Exactly solvable pieces for the SU(3) Heisenberg model on the kagome lattice with bonds across the hexagons, J = (1, 1)

SU(3) spins, each with three colours, sit on the infinite kagome lattice with bonds across the hexagons. Its 2D cell has three sites (A1 to A3), and A2(0,1) is A2 shifted by (0,1) cells. Each cell's nine bonds form two symmetry classes:
class 1, J₁ = 1: A1–A2, A1–A2(0,1), A1–A3, A1–A3(−1,1), A2–A3, A2–A3(−1,0) (making a connected net)
class 2, J₂ = 1: A1–A1(1,0), A2–A2(1,−1), A3–A3(0,1) (diameters of the hexagons, making chains)
H = Σ J Pᵢⱼ counts each bond once, and Pᵢⱼ swaps two sites' colours. Bound the ground-state energy per site, e.

Decimal bounds are rounded outwards (lower ones down, upper ones up). Gaps and percentages come from the printed numbers.

Let pₖ be the mean of ⟨P⟩ over class k. The classes have 2 and 1 bonds per site, so e = 2p₁ + p₂. An operator inequality on a small piece, averaged over its symmetry copies, constrains p₁ and p₂ in any state. Minimizing e under such constraints gives a lower bound. A piece's sites are numbered as listed. The sum C of all swaps within a set equals Σ (column − row) over the boxes of its Young diagram, which has at most three rows, and subsets' diagrams combine by the Littlewood–Richardson rule. Diagrams are given by row lengths, in the order of the C terms.

Single bonds allow −1 ≤ p₁, p₂ ≤ 1, so e ≥ −3, with the optimum p = (−1, −1).

Stars.
(a) On the six-arm star {A1, A2, A3, A1(1,0), A1(−1,0), A2(0,1), A3(−1,1)}, P₁₂+P₁₃+P₁₄+P₁₅+P₁₆+P₁₇ = C(1…7) − C(2…7) has minimum −2, at [3,3,1] [3,3] (C = 1, 3), [4,2,1] [4,2] (C = 3, 5) and [5,1,1] [5,1] (C = 7, 9), and next −1. Its bonds 1–2, 1–3, 1–6, 1–7 (class 1) and 1–4, 1–5 (class 2) give 4p₁ + 2p₂ ≥ −2, which the last optimum's −6 violates.
By (a), e = (1/2)(4p₁ + 2p₂) ≥ −1, now at p = (0, −1).

Simplices gain nothing, as p = (0, −1) still satisfies the one inequality kept for these pieces: 3p₁ ≥ −3, from equal weights on the triangle {A1, A2, A3}.

Complete multipartite pieces.
(b) On the complete bipartite graph of 3 + 3 sites {A1, A2(1,0), A3(0,1), A3, A1(1,0), A2(0,1)}, P₁₄+P₁₅+P₁₆+P₂₄+P₂₅+P₂₆+P₃₄+P₃₅+P₃₆ = C(1…6) − C(4…6) − C(1…3) has minimum −3, at [2³] [2,1] [2,1] (C = −3, 0, 0), [3,2,1] [3] [2,1] (C = 0, 3, 0) and [3,3] [3] [3] (C = 3, 3, 3), up to swapping like groups of sites, and next −1. Its bonds 1–4, 1–6, 2–4, 2–5, 3–5, 3–6 (class 1) and 1–5, 2–6, 3–4 (class 2) give 6p₁ + 3p₂ ≥ −3, which the last optimum's −3 just meets.
They gain nothing, as p = (0, −1) still satisfies all 3 inequalities kept for these pieces. The others are 2p₁ + 2p₂ ≥ −2, from equal weights on the square {A1, A2(1,0), A1(1,0), A2(0,1)} (opposite corners first); and 3p₁ + p₂ ≥ −2, from equal weights on the square {A1, A2(1,0), A3, A1(1,0)} (opposite corners first).

Pieces with weighted inner bonds gain nothing, as p = (0, −1) still satisfies all 5 inequalities kept for these pieces, which aren't listed here.

Trial states give upper bounds.
A group of n sites, antisymmetrized in n colours, has P = −1 inside. Between groups of n and m sites with s colours in common, ⟨P⟩ = s/(nm).
Colour {A1, A2} with 1,2, {A3} with 3, {A1(0,1), A3(0,1)} with 1,2 and {A2(0,1)} with 3, and repeat by (1,0) and (1,−2). Then p₁ = (2 × (−1) + 8 × 0 + 2 × 1/2)/12 = −1/12 and p₂ = (4 × 0 + 2 × 1/2)/6 = 1/6, so e ≤ 0.
Colour {A1, A2, A3} with 1,2,3, and repeat in every cell. Then p₁ = (3 × (−1) + 3 × 1/3)/6 = −1/3 and p₂ = 1/3, so e ≤ −1/3 < −0.3333.
Random colours have e = 1, and the second state gains 4/3 on that.

Each row keeps the pieces above it, except in the last column. Gaps run from the exact fractions above to the −1/3 of the second state, relative to that gain.
pieces added | inequalities kept for these pieces (the strongest for each left side) | e ≥ | gap | e ≥ from these and single bonds
single bonds | 4 | −3.0000 | 200% | −3.0000
stars | 6 | −1.0000 | 50% | −1.0000
simplices | 1 | −1.0000 | 50% | −3.0000
complete multipartite pieces | 3 | −1.0000 | 50% | −1.0000
pieces with weighted inner bonds | 5 | −1.0000 | 50% | −3.0000
The last column also rests on:
  for complete multipartite pieces, e = (1/3)(6p₁ + 3p₂) ≥ −1
Of the inequalities kept in all rows together, ten aren't printed above, as no bound in the table needs them.

So −1.0000 ≤ e ≤ −0.3333. With e ≤ −1/3, single bonds and the lettered inequalities force p₁ ≤ 0.334.

With unweighted pieces alone, the bound depends on the number of colours as follows:
colours | inequalities that decide | e ≥
2 | 4p₁ + 2p₂ ≥ −1 (six-arm star) | −1/2
3 | 4p₁ + 2p₂ ≥ −2 (six-arm star) | −1
4 | 4p₁ + 2p₂ ≥ −3 (six-arm star) | −3/2
5 | 4p₁ + 2p₂ ≥ −4 (six-arm star) | −2
6 | 4p₁ + 2p₂ ≥ −5 (six-arm star) | −5/2
8 | p₁ ≥ −1 (bond); p₂ ≥ −1 (bond) | −3